The ⁵Q terms of g¹⁰ with a reversed quadrupole force: a test of Hund's first rule by pair counting

Ten electrons occupy the 18 states of one l = 4 shell, without spin–orbit coupling. With n_λ the number of pairs of orbital angular momentum λ,
H = 79 n₀ − 100 n₁ − 46 n₂ − 53 n₃ + 23 n₄ + 31 n₅ + 72 n₆ − 2 n₇ − 38 n₈,
scaled and rounded from Coulomb repulsion on a sphere's surface, with the monopole part dropped and the quadrupole part reversed. Bound E, the lowest of the seven ⁵Q terms, and compare it with the term that Hund's rules pick.

Bounds are rounded outwards (lower ones down, upper ones up), the certificate's collected terms down, and the distance to Hund's term up. Gaps and percentages come from the printed numbers.

Hund's term ⁹G occurs once and contains the determinant with m = 4, …, −4 up and m = 4 down. That has n₀ = 1/9, n₁ = 10/3, n₂ = 5/9, n₃ = 70/9, n₄ = 1, n₅ = 110/9, n₆ = 13/9, n₇ = 50/3 and n₈ = 17/9, so E(⁹G) ≈ −361.56.

Minimizing ⟨H⟩ over mean n_λ ≥ 0, under conditions that every state obeys, bounds E from below. Of the 45 pairs, spin 2 makes Y = n₁ + n₃ + n₅ + n₇ = S(S + 1)/2 + 3·10·8/8 = 33 triplets. L = 12 fixes X = 2 n₁ + 6 n₂ + 12 n₃ + 20 n₄ + 30 n₅ + 42 n₆ + 56 n₇ + 72 n₈ at 156 + 10·8·20 = 1756. So E ≥ −2257.0, at n₁ = 478/27, n₇ = 413/27 and n₈ = 12. The squares of the charge and spin multipoles of rank k ≤ 8 can't be negative: G_k = 10 + 2 Σ R_k n_λ ≥ 0 and G′_k = 30 + 2 (Σ_(λ odd) − 3 Σ_(λ even)) R_k n_λ ≥ 0, with the 6j symbol R_k = 9(−1)^λ{4 4 λ; 4 4 k}. The eight holes form pairs too. In a channel of w = 2λ + 1 (singlet) or 3(2λ + 1) (triplet) states, reordering the operators counts h_λ = n_λ + w(1 − 2·10/18) ≥ 0 of them, so n₀ ≥ 1/9, n₁ ≥ 1, n₂ ≥ 5/9, n₃ ≥ 7/3, n₄ ≥ 1, n₅ ≥ 11/3, n₆ ≥ 13/9, n₇ ≥ 5 and n₈ ≥ 17/9. With v particles unpaired (the seniority), the quasi-spin Casimir gives n₀ = (10 − v)(10 − v)/36. The levels divide into 2 with v = 6 and 5 with v = 8, so n₀ ≤ 4/9.

Each step imposes the violated condition that raises the bound most. Only the closest runners-up are named, and bounds come from the unrounded minima.
1. G₈ = 10 + (24310 n₀ − 19448 n₁ + 12376 n₂ − 6188 n₃ + 2380 n₄ − 680 n₅ + 136 n₆ − 17 n₇ + n₈)/12155 is −18.3 there. Imposing G₈ ≥ 0 gives E ≥ −1588.7, at n₂ ≈ 0.605, n₃ ≈ 20.82, n₇ ≈ 12.18 and n₈ ≈ 11.40. In its place, G′₃ (which was −29) would give −1803.6, G′₁ (which was −49) would give −1842.1 and G₃ (which was −24) would give −1873.7.
2. Imposing n₅ ≥ 11/3 gives E ≥ −1391.9, at n₂ ≈ 0.0989, n₃ ≈ 19.41, n₅ = 11/3, n₇ ≈ 9.92 and n₈ ≈ 11.90. In its place, n₆ ≥ 13/9 would give −1399.5, G′₂ (which was −4.1) would give −1497.9 and n₄ ≥ 1 would give −1498.1.
3. Imposing n₆ ≥ 13/9 gives E ≥ −1201.9, at n₁ ≈ 0.349, n₃ ≈ 18.15, n₅ = 11/3, n₆ = 13/9, n₇ ≈ 10.84 and n₈ = 95/9. In its place, G′₂ (which was −6.5) would give −1246.5.
4. Imposing n₄ ≥ 1 gives E ≥ −1109.5, at n₁ ≈ 1.16, n₃ ≈ 15.96, n₄ = 1, n₅ = 11/3, n₆ = 13/9, n₇ ≈ 12.20 and n₈ = 86/9. In its place, G′₁ (which was −40) would give −1189.9.
5. Imposing n₀ ≥ 1/9 gives E ≥ −1098.6, at n₀ = 1/9, n₁ ≈ 1.49, n₃ ≈ 15.39, n₄ = 1, n₅ = 11/3, n₆ = 13/9, n₇ ≈ 12.46 and n₈ = 85/9. In its place, G₄ (which was −9.0) would give −1099.1.
6. G₄ = 10 + (2002 n₀ + 1001 n₁ − 299 n₂ − 949 n₃ − 467 n₄ + 581 n₅ + 721 n₆ − 784 n₇ + 196 n₈)/1001 is −8.09 there. Imposing G₄ ≥ 0 gives E ≥ −1089.3, at n₀ = 1/9, n₁ ≈ 5.86, n₂ ≈ 2.40, n₃ ≈ 6.43, n₄ = 1, n₅ = 11/3, n₆ = 13/9, n₇ ≈ 17.05 and n₈ ≈ 7.05. In its place, G′₁ (which was −28) would give −1090.2.
7. G₃ = 10 − (770 n₀ + 539 n₁ + 167 n₂ − 191 n₃ − 365 n₄ − 245 n₅ + 119 n₆ + 392 n₇ − 196 n₈)/385 is −7.21 there. Imposing G₃ ≥ 0 gives E ≥ −1004.9, at n₀ = 1/9, n₁ ≈ 4.55, n₂ ≈ 1.45, n₃ ≈ 8.50, n₄ = 1, n₅ ≈ 5.29, n₆ = 13/9, n₇ ≈ 14.67 and n₈ ≈ 7.99.
8. G′₁ = 30 + (60 n₀ − 19 n₁ + 51 n₂ − 14 n₃ + 30 n₄ − 5 n₅ − 3 n₆ + 8 n₇ − 48 n₈)/10 is −9.2 there. Imposing G′₁ ≥ 0 gives E ≥ −870.7, at n₀ = 1/9, n₁ ≈ 3.89, n₂ ≈ 2.15, n₃ ≈ 7.66, n₄ = 1, n₅ ≈ 6.30, n₆ = 13/9, n₇ ≈ 15.15 and n₈ ≈ 7.30.
Now all 25 hold. For a certificate, subtract the conditions with rounded multipliers, collect terms, and give all 45 pairs the lowest coefficient:
H ≥ H − 110.12 h₆ − 30.066 h₄ − 124.42 h₀ − 23.954 G₄ − 37.036 G₃ − 14.657 G′₁ − 59.717 (Y − 33) − 1.6111 (X − 1756)
≥ 3953.095 − 107.198 n₀ − 107.195 n₁ − 107.198 n₂ − 107.195 n₃ − 107.196 n₄ − 107.194 n₅ − 107.196 n₆ − 107.194 n₇ − 107.191 n₈
≥ 3953.095 − 45·107.198 ≥ −870.9. The unrounded certificate, which isn't printed, proves the stronger −870.7.

The best ⁵Q vector in 16 determinants, with n_λ ≈ 0.16, 2.79, 1.49, 6.09, 1.81, 9.27, 3.08, 14.85, 5.46, gives E ≤ −344.4. Its excess of 526.5 over −870.9 comes from the certificate's terms (multiplier times value in the unrounded state), led by 110.12·1.63 for h₆ (34%), 14.657·10.2 for G′₁ (28%), 37.036·2.48 for G₃ (17%), 23.954·3.09 for G₄ (14%) and 30.066·0.808 for h₄ (5%). The linear program (5 ms) leaves a gap of 3060% of 17.2, that vector's distance to ⁹G. For O cubic in the fermion operators, O†O + OO† ≥ 0 has no three-body part. These T1 and T2 conditions (0.1 s) raise the bound to −505.0 (gap 934%).
So −143.5 ≤ E − E(⁹G) ≤ 17.2, with the lower bound from the run with T1 and T2, whose own certificate isn't printed. That leaves their order unproved.

Lower and upper bounds on the lowest term of each of these types, measured from ⁹G:
term | how many | linear program | + T1, T2 | at most
⁵L | 19 | −644.5 | −304.1 | −123.1
⁵M | 14 | −615.5 | −269.9 | −94.0
⁵N | 13 | −583.3 | −231.9 | −63.7
⁵O | 8 | −547.8 | −189.9 | −31.0
⁵Q | 7 | −509.2 | −143.5 | 17.2
⁵R | 4 | −467.3 | −92.6 | 61.6
⁵T | 3 | −422.2 | −37.4 | 124.0
⁵U | 1 | −370.0 | 22.2 | 178.3
⁵V | 1 | −312.9 | 87.3 | 222.5